Handy–Bessis bounds for the potential 5/r + 4r⁴ inside a hard wall at r = 4 (four dimensions, ℓ = 1)

A particle in four dimensions has H = p² + V(r) inside a hard wall at r = 4, with V = 5/r + 4r⁴ and ħ = 2m = 1. Its angular momentum is ℓ = 1. Bound the lowest level of this sector, E₀.

Bounds, including derived ones, are rounded outwards (lower ones down, upper ones up). Widths and widening factors come from the printed numbers.

The reduced radial function u obeys −u″ + Uu = Eu, with U = 3.75r⁻² + 5r⁻¹ + 4r⁴, and vanishes at the origin like r^(5/2). The lowest state has no node, so μₜ = ∫rᵗ Gu dr, with G = r^(5/2), are the moments of a positive measure. For a test function Gh, (H − E)Gh = GR with
  R = −h″ − 5r⁻¹h′ + (4r⁴ + 5r⁻¹ − E)h.
At E = E₀, ∫GRu dr = −σh(4), where σ = r^(5/2) |u′| at r = 4. Taking h = rᵗ gives
  4μₜ₊₄ − Eμₜ + 5μₜ₋₁ − t(t + 4)μₜ₋₂ + σ·4ᵗ = 0
With μ₀ = 1, in terms of E, μ₁, μ₋₁, μ₂, μ₃ and μ₄,
  σ = E − 5μ₋₁ − 4μ₄
  μ₅ = −1.25 − E + 0.25Eμ₁ + 6.25μ₋₁ + 4μ₄
  μ₆ = 3 − 4E − 1.25μ₁ + 20μ₋₁ + 0.25Eμ₂ + 16μ₄
  μ₇ = −16E + 5.25μ₁ + 80μ₋₁ − 1.25μ₂ + 0.25Eμ₃ + 64μ₄

Their Hankel matrix must be positive, also when weighted by 4r⁻¹ − 1. For instance,
  μ₃μ₅ − μ₄² = −1.25μ₃ − Eμ₃ + 0.25Eμ₁μ₃ + 4μ₃μ₄ + 6.25μ₃μ₋₁ − μ₄² ≥ 0
  μ₄μ₆ − μ₅² = (−25 − 40E − 16E² + 10Eμ₁ + 8E²μ₁ + 208μ₄ + 64Eμ₄ + 250μ₋₁ + 200Eμ₋₁ − E²μ₁² − 20μ₁μ₄ − 32Eμ₁μ₄ − 50Eμ₁μ₋₁ + 4Eμ₂μ₄ − 480μ₄μ₋₁ − 625μ₋₁²)/16 ≥ 0
Where that fails, some h has R > 0 and is not negative at a wall, which the integral above forbids at E₀. At E = 16,
  h = r² − 3.7r + 3.55
  h′ = 2r − 3.7
  h″ = 2
  R = 4r⁶ − 14.8r⁵ + 14.2r⁴ − 16r² + 64.2r − 87.3 + 36.25r⁻¹
R is positive for 0 < r < 4, with minimum 0.46 at r ≈ 0.938. As h > 0 too, the local energy E + R/h exceeds E, and E₀ > 16 (Barta).
At E = 19.6,
  h = r⁸ − 15r⁷ + 93r⁶ − 307r⁵ + 577.6r⁴ − 612.7r³ + 344r² − 106.9r + 33.9
  h′ = 8r⁷ − 105r⁶ + 558r⁵ − 1535r⁴ + 2310.4r³ − 1838.1r² + 688r − 106.9
  h″ = 56r⁶ − 630r⁵ + 2790r⁴ − 6140r³ + 6931.2r² − 3676.2r + 688
  R = 4r¹² − 60r¹¹ + 372r¹⁰ − 1228r⁹ + 2290.8r⁸ − 2151.8r⁷ − 617.8r⁶ + 7209.6r⁵ − 18300.36r⁴ + 28711.92r³ − 28289.1r² + 16681.94r − 5326.94 + 704r⁻¹
R is positive for 0 < r < 4, with minimum 0.015 at r ≈ 1.52. Also h > 0, so E₀ > 19.6.
At E = 23,
  h = r⁴ − 5.2r³ + 9r² − 5r − 0.262
  h′ = 4r³ − 15.6r² + 18r − 5
  h″ = 12r² − 31.2r + 18
  R = 4r⁸ − 20.8r⁷ + 36r⁶ − 20r⁵ − 24.048r⁴ + 124.6r³ − 265r² + 269.2r − 126.974 + 23.69r⁻¹
R is positive for 0 < r < 4, with minimum 0.018 at r ≈ 1.25. Here h(4) = 46.938, and h changes sign at r ≈ 1.50. Kept only where h < 0, so that hR < 0, the test function is a trial state of energy below E, so E₀ < 23.
At E = 19.9,
  h = r⁸ − 6r⁷ + 77.3r⁵ − 217.7r⁴ + 220.5r³ − 44r² − 22.76r − 20.82
  h′ = 8r⁷ − 42r⁶ + 386.5r⁴ − 870.8r³ + 661.5r² − 88r − 22.76
  h″ = 56r⁶ − 252r⁵ + 1546r³ − 2612.4r² + 1323r − 88
  R = 4r¹² − 24r¹¹ + 309.2r⁹ − 890.7r⁸ + 1006.4r⁷ − 302r⁶ − 1167.31r⁵ + 4635.45r⁴ − 8954.95r³ + 8944.5r² − 4397.576r + 828.518 + 9.7r⁻¹
R is positive for 0 < r < 4, with minimum 0.015 at r ≈ 1.26. Here h(4) = 3952.14, and h changes sign at r ≈ 1.94, so E₀ < 19.9.
The table has the best bounds found as more moments are used, each with an exactly checked h. Diagonalization guides the search for E. The interval's width is relative to the first excitation energy in this sector, E₁ − E₀ ≈ 15.1.

moments up to | matrix size | E₀ | width | seconds
r⁴ | 3 | ≥ 7.8 | — | 0.03
r⁶ | 4 | ≥ 17.3 | — | 0.04
r⁸ | 5 | [17.6, 21.9] | 0.28 | 0.05
r¹⁰ | 6 | [19.33, 20.5] | 0.077 | 0.05
r¹² | 7 | [19.62, 19.87] | 0.017 | 0.07
r¹⁴ | 8 | [19.714, 19.760] | 0.0030 | 0.08
r¹⁶ | 9 | [19.7360, 19.7443] | 5.5×10⁻⁴ | 0.1
r²⁰ | 11 | [19.73929, 19.73953] | 1.6×10⁻⁵ | 0.2
r²⁴ | 13 | [19.7393801, 19.7393863] | 4.1×10⁻⁷ | 0.2
r²⁸ | 15 | [19.7393823, 19.7393825] | 1.3×10⁻⁸ | 0.3

With moments up to r¹⁰: without the matrix weighted by 4r⁻¹ − 1, only E₀ ≥ 7.8 is found. Leaving out the sign of σ widens the interval to [18.4, 20.5], by a factor of 1.8.

E₀ is concave in the coefficient of r⁴ in V, with slope ⟨r⁴⟩. The same method gives E₀ ≥ 19.301654 at 3.7 and E₀ ≥ 20.154862 at 4.3. The chords to E₀ ≤ 19.7393825 at 4 put ⟨r⁴⟩ in [1.384, 1.460], and diagonalization gives 1.420.

Let E* be the lowest level for ℓ = 2. With test functions r^(7/2) h, and now μₜ = ∫rᵗ r^(7/2) u dr and σ = r^(7/2) |u′| at r = 4,
  R = −h″ − 7r⁻¹h′ + (4r⁴ + 5r⁻¹ − E)h
  4μₜ₊₄ − Eμₜ + 5μₜ₋₁ − t(t + 6)μₜ₋₂ + σ·4ᵗ = 0
  σ = E − 5μ₋₁ − 4μ₄
  μ₅ = −1.25 − E + 0.25Eμ₁ + 6.75μ₋₁ + 4μ₄
  μ₆ = 4 − 4E − 1.25μ₁ + 20μ₋₁ + 0.25Eμ₂ + 16μ₄
At E = 24.2,
  h = r⁶ + 20r⁵ − 200r⁴ + 610r³ − 697r² + 74.6r + 256.3
  h′ = 6r⁵ + 100r⁴ − 800r³ + 1830r² − 1394r + 74.6
  h″ = 30r⁴ + 400r³ − 2400r² + 3660r − 1394
  R = 4r¹⁰ + 80r⁹ − 800r⁸ + 2440r⁷ − 2812.2r⁶ − 180.6r⁵ + 5893.2r⁴ − 16862r³ + 27917.4r² − 21760.32r + 5322.54 + 759.3r⁻¹
R is positive for 0 < r < 4, with minimum 1.1 at r ≈ 1.01. Also h > 0, so E* > 24.2.
At E = 26,
  h = r⁶ − 11r⁵ + 49r⁴ − 111.3r³ + 131.7r² − 71.08r + 9.774
  h′ = 6r⁵ − 55r⁴ + 196r³ − 333.9r² + 263.4r − 71.08
  h″ = 30r⁴ − 220r³ + 588r² − 667.8r + 263.4
  R = 4r¹⁰ − 44r⁹ + 196r⁸ − 445.2r⁷ + 500.8r⁶ + 6.68r⁵ − 1361.904r⁴ + 3743.8r³ − 5940.7r² + 5511.68r − 2716.724 + 546.43r⁻¹
R is positive for 0 < r < 4, with minimum 0.10 at r ≈ 1.48. Here h(4) = 85.454, and h changes sign at r ≈ 0.200 and 1.90, so E* < 26.
Moments up to r²⁸ put E* in [25.3012710, 25.3012715], and E* − E₀ in [5.5618885, 5.5618892].